Two qubits with YY coupling, and one mode with transverse coupling

With Pauli matrices X, Y, Z and an untruncated oscillator a, in units of a's quantum,
H = 0.5(Z₁ + Z₂) − 0.25Y₁Y₂ + a†a + 0.5(X₁ + X₂)(a + a†).
Bound the ground energy E from below, by sums of squares and by constraints on the ground state's moments.

Bounds are rounded outwards (lower ones down, upper ones up). Gaps and percentages come from the printed numbers, unless stated otherwise.

H is real and commutes with Z₁Z₂(−1)^(a†a) and the relabelling (2 → 1, 1 → 2). A Ritz state with up to 10 quanta gives E ≤ −1.39109041, which is S ≈ 0.360 below the uncoupled level at −1.031. Dropping the square A†A with A = 0.5(X₁ + X₂) + a leaves −0.5 + 0.5(Z₁ + Z₂) − 0.5X₁X₂ − 0.25Y₁Y₂, so E ≥ −1.5308, a gap of 0.39 S.

Any other squares A†A may be dropped too, if what remains acts on the qubits alone. Letting A combine a, a† and qubit operators of the same symmetry gives −1.4054, closing 90% of that gap. Further terms in A, the best pair first, with the runners-up in brackets:
X₁X₂a and X₁X₂a†: −1.3957, 97% closed (in their place, the pair with Z₁Z₂a would reach about −1.4011 and that with Y₁Y₂a −1.4030).
Y₁Y₂a and Y₁Y₂a†: −1.39189, 99% closed (in their place, the pair with Z₁Z₂a would reach about −1.39189 and that with (Z₁a + Z₂a) −1.39565).

Pruned and rounded, such a certificate is H = R + Σ Qᵢⱼvᵢ†vⱼ, with Q positive semidefinite and given by its lower triangle:
v = (X₁ + X₂, i(Y₁ + Y₂), X₁Z₂ + Z₁X₂, i(Y₁Z₂ + Z₁Y₂), a, a†, X₁X₂a, X₁X₂a†),
Q = [0.286; −0.091, 0.078; 0.091, −0.041, 0.078; −0.05, 0.034, −0.034, 0.02; 0.223, −0.051, 0.005, −0.013, 0.439; 0.027, −0.051, −0.005, −0.013, 0, 0.061; 0.223, −0.005, 0.051, −0.013, 0.041, 0, 0.439; 0.027, 0.005, 0.051, −0.013, 0, −0.041, 0, 0.061].
Expanding reproduces H's terms with oscillators, here up to adjoints and relabelling:
X₁a: 0.223 + 0.027 + 0.223 + 0.027 = 0.5
a†a: 0.439 + 0.061 + 0.439 + 0.061 = 1
iY₁a: 0.051 − 0.051 + 0.051 − 0.051 = 0
X₁Z₂a: 0.005 − 0.005 + 0.005 − 0.005 = 0
iY₁Z₂a: 0.013 − 0.013 + 0.013 − 0.013 = 0
X₁X₂a†a: 2·0.041 − 2·0.041 = 0
What remains is R = −1.046 − 0.366X₁X₂ − 0.362Y₁Y₂ − 0.364Z₁Z₂, whose lowest eigenvalue gives E ≥ −1.414. This short version closes 84% of the first gap.

Allowing every A that is linear in the oscillator is the same as minimizing ⟨H⟩ over moments of degree 2 with all ⟨A†A⟩ ≥ 0, and gives −1.39177. An eigenstate also has ⟨[H, O]⟩ = 0, which that optimum violates. Of the most violated cases, these four gain most, with shares from unrounded bounds:
[H, X₁a] = −0.5 − 0.5X₁X₂ − X₁a + iY₁a + 0.5iZ₁Y₂a has the mean 0.0037. Imposed alone, it closes 2.0% of what is left.
[H, iY₁Z₂a] = 0.5(Y₁Y₂ − Z₁Z₂) + 0.5X₂a + X₁Z₂a − iY₁Z₂a + Y₁Y₂a² + Y₁Y₂a†a − Z₁Z₂a² − Z₁Z₂a†a has the mean 0.0037. Imposed alone, it closes under 1% of what is left.
[H, X₁X₂a²] = −X₁a − X₂a − 2X₁X₂a² + i(X₁Y₂a² + Y₁X₂a²) has the mean −0.0027. Imposed alone, it closes under 1% of what is left.
[H, X₁Z₂a] = −0.5Z₂ − 0.5iX₁Y₂ − X₁Z₂a + iY₁Z₂a − i(X₁Y₂a² + X₁Y₂a†a) has the mean 2.2e-4. Imposed alone, it closes under 1% of what is left.
A ground state has ⟨O†[H, O]⟩ ≥ 0 as well, since O cannot lower its energy. One case limits the fourth moment:
O = a²: ⟨X₁a†²a + X₂a†²a + 2a†²a²⟩ ≤ 0.

In the table O runs over the products whose commutator fits the degree, and ⟨Oᵢ†[H, Oⱼ]⟩ is a positive matrix.
constraints | moments | lower bound | gap/S | time
degree 2: squares | 19 | −1.39177 | 0.0019 | 10 ms
and [H, O] | 19 | −1.39153 | 0.0012 | 10 ms
and O†[H, O] | 19 | −1.39153 | 0.0012 | 50 ms
degree 4: squares alone | 44 | −1.39177 | 0.0019 | 40 ms
and O†[H, O] for O = a² | 44 | −1.391138 | 1.3e-4 | 30 ms
and [H, O] | 44 | −1.391117 | 7.4e-5 | 30 ms
and O†[H, O] | 44 | −1.39109047* | 1.7e-7 | 0.1 s
*Proved, but the solver was too inaccurate to tell whether these constraints give more.
Squares of degree 4 alone gain nothing, as their quartic terms cannot cancel. The solver's residuals are bounded with the ground state's ‖aᵏψ‖ ≤ 1, which follows from taking those powers for O. Maximizing ⟨H⟩ under the last row's constraints gives E ≤ −1.3910903 with no trial state.

With ⟨H⟩ held below the Ritz bound, the sixth row encloses these moments of the equal mixture of ground states:
moment | first row's optimum (uncertified) | proved
⟨Z₁⟩ | −0.711 | [−0.7124, −0.7122]
⟨Y₁Y₂⟩ | 0.084 | [0.0825, 0.0827]
⟨X₁a⟩ | −0.570 | [−0.5681, −0.5678]
⟨a²⟩ | 0.570 | [0.5678, 0.5681]
⟨a†a⟩ | 0.481 | [0.4776, 0.4780]